Three lower bounds compared for a sextic potential in three dimensions

A particle in three dimensions has H = −∇² + V with V = 9r⁶ (ħ²/2m = 1). E₀ is its lowest energy. Bound E₀ by a solvable potential, by a factorization and by Temple's inequality.

Bounds are rounded outwards (lower ones down, upper ones up), and energy variances are rounded up. Gaps, percentages and ratios of misses come from the rounded numbers as printed.

The ground state has no node, so work among radial states. Here ∇²ψ = ψ″ + 2ψ′/r, with weight r².

The harmonic potential V₀ = 9r² has levels eₙ = 3(4n + 3). Since
  V − V₀ + 7/2 = 9r⁶ − 9r² + 7/2 = 9r²(r² − 3/5)² + (54/5)(r² − 17/30)² + 4/125 ≥ 0
min–max gives E₀ ≥ 9 − 7/2 = 11/2.

For real W(r), integrating ‖ψ′ + Wψ‖² by parts gives H = A†A + U, with A = d/dr + W and U = V + div W − W², where div W = W′ + 2W/r (it is enough to treat ψ that vanish near r = 0). As A†A ≥ 0, E₀ ≥ inf U, and a number lies under U if the difference can be written with no negative term. With W = br³ + ar, U = (9 − b²)r⁶ − 2abr⁴ + (5b − a²)r² + 3a, and inf U is largest near a = 2.40 and b = 1.73. For W = 9r³/5 + 12r/5,
  div W = 9r² + 36/5 and W² = 81r⁶/25 + 216r⁴/25 + 144r²/25
  U = 144r⁶/25 − 216r⁴/25 + 81r²/25 + 36/5
  U − 36/5 = 144r⁶/25 − 216r⁴/25 + 81r²/25 = (144/25)r²(r² − 3/4)² ≥ 0
so E₀ ≥ 36/5 = 7.2.

Let E₁ be the next level in this sector. The harmonic potential V₀ = 16r² has levels eₙ = 4(4n + 3). Since
  V − V₀ + 25/3 = 9r⁶ − 16r² + 25/3 = 9r²(r² − 2/3)² + 12(r² − 5/6)² ≥ 0
min–max gives E₁ ≥ 28 − 25/3 = 59/3. If E₁ ≥ ρ, then (H − E₀)(H − ρ) ≥ 0, so a state of mean energy η < ρ and variance σ² gives Temple's bounds η − σ²/(ρ − η) ≤ E₀ ≤ η.

For ψ = φ = e^(−9r²/4), (H − 27/2)ψ = (9r⁶ − 81r²/4)φ. Averaging over the normalized φ², ⟨rⁿ⁺²⟩/⟨rⁿ⟩ = (n + 3)/9, so ⟨r²⟩ = 1/3, ⟨r⁴⟩ = 5/27, ⟨r⁶⟩ = 35/243, ⟨r⁸⟩ = 35/243 and ⟨r¹²⟩ = 5005/19683. Then
  (ψ, (H − 27/2)ψ) = ⟨9r⁶ − 81r²/4⟩ = 35/27 − 27/4 = −589/108
  ‖(H − 27/2)ψ‖² = ⟨81r¹² − 729r⁸/2 + 6561r⁴/16⟩ = 5005/243 − 105/2 + 1215/16 = 171205/3888
so η = 27/2 − 589/108 = 869/108 and σ² = 171205/3888 − (589/108)² < 14.3. Thus E₀ ≥ 869/108 − 14.3/(59/3 − 869/108) > 6.81.

So 7.20 ≤ E₀ ≤ 8.05, a gap of 11% of the zero-point energy. Numerically (uncertified) E₀ ≈ 7.515. On the same scale the lower bounds 5.50, 7.20 and 6.81 miss it by 27%, 4.2% and 9.4%, and the upper by 7.1%. Here the factorization comes 0.705/0.315 ≈ 2.2 times closer than Temple's inequality.